Hydrogen in a 120° wedge of a ball with a harmonic potential and a Neumann wall: Temple and Lehmann bounds

In atomic units, H = −½∇² − 1/r + 0.03125r² acts in the 3D continuum region r < 3, 0 < φ < 2π/3, with ∂ψ/∂r = 0 at r = 3 and ψ = 0 on the flat part of the boundary. The wave function is regular at r = 0. Enclose E, the second level with the angular factor (sin θ)^(3/2) sin(3φ/2). Levels are counted within that sector.

Bounds, including intermediate ones, are rounded outwards (lower ones down, upper ones up). Gaps and percentages come from the printed numbers.

If E < ρ ≤ E₃, the third level, then (H − E)(H − ρ) ≥ 0. That gives Temple's E ≥ ⟨H⟩ − variance/(ρ − ⟨H⟩) whenever ⟨H⟩ < ρ. A polynomial with two nodes whose local energy Hψ/ψ is proved to exceed 4.77 shows that E₃ does too. Rounding down, take ρ = 4.7.

The angular factor is an eigenfunction of the angular Laplacian with eigenvalue −15/4. Put r = 3x and write the radial function as r^(3/2) f(x). On 0 < x < 1,
  Hf = [−16x f″ − 80f′ − (96 − 81x³)f]/(288x).
The measure is x⁵ dx, and f needs f′(1) = −(3/2)f(1). The first three basis functions are
  f₁ = 5 − 3x,  Hf₁ = −(5/6)/x + 1 + (45/32)x² − (27/32)x³
  f₂ = 7x − 5x²,  Hf₂ = −(35/18)/x + 1 + (5/3)x + (63/32)x³ − (45/32)x⁴
  f₃ = 9x² − 7x³,  Hf₃ = −6 + (31/6)x + (7/3)x² + (81/32)x⁴ − (63/32)x⁵
i, j | ⟨fᵢ, fⱼ⟩ | ⟨fᵢ, Hfⱼ⟩ | ⟨Hfᵢ, Hfⱼ⟩
1, 1 | 169/168 | 4909/26880 | 151337/2838528
1, 2 | 11/12 | 20129/110880 | 1514483/18450432
2, 2 | 61/72 | 12803/63360 | 50666809/332107776
1, 3 | 301/360 | 15749/88704 | 57881267/553512960
2, 3 | 43/55 | 17585/82368 | 86992099/415134720
3, 3 | 481/660 | 21843/91520 | ≈0.308973851

The 2×2 secular equation ε² − 2.10010ε + 0.329230 ≈ 0 has roots 0.17064 and 1.9295 (rounded up), so E ≤ 1.9295. Lehmann's vector, which maximizes the Temple bound, is near
  f = 28f₁ − 31f₂ = 140 − 301x + 155x²,
  Hf = (665/18)/x − 3 − (155/3)x + (315/8)x² − (2709/32)x³ + (1395/32)x⁴,
with ⟨H⟩ ≈ 1.92942 and variance 0.26498. Subtracting 0.26498/2.7706 ≈ 0.09564 gives E ≥ 1.8337.
The 3×3 secular equation ε³ − 7.06968ε² + 10.6353ε − 1.61374 ≈ 0 has roots 0.17062, 1.8872 and 5.0120 (rounded up), so E ≤ 1.8872. Lehmann's vector is near
  f = 16f₁ − 25f₂ + 8f₃ = 80 − 223x + 197x² − 56x³,
  Hf = (635/18)/x − 57 − (1/3)x + (247/6)x² − (2007/32)x³ + (1773/32)x⁴ − (63/4)x⁵,
with ⟨H⟩ ≈ 1.8888 and variance 0.07196. Subtracting 0.07196/2.811 ≈ 0.0256 gives E ≥ 1.8632.

More polynomials close the gap, which is given relative to Δ = E₃ − E ≈ 2.90:
functions | Ritz upper | Temple with Ritz's vector | Lehmann lower | gap/Δ | seconds
2 | 1.930 | 1.833 | 1.833 | 0.033 | 0.002
3 | 1.888 | 1.863 | 1.864 | 0.0083 | 0.004
4 | 1.8793 | 1.8762 | 1.8781 | 4.1e-4 | 0.004
5 | 1.878756 | 1.878644 | 1.878679 | 2.7e-5 | 0.006
7 | 1.878742743 | 1.878742635 | 1.878742658 | 2.9e-8 | 0.01

At ρ = 4.7, raising the lower bound from 1.864 to 1.878742658 closes 61% of the 3-function gap.

Local-energy bounds on the same level as the outer wall moves:
outer wall's r | lower | upper
2.1 | 4.0799 | 4.0800
2.7 | 2.3570 | 2.3571
3 | 1.8787 | 1.8788
3.9 | 1.1129 | 1.1130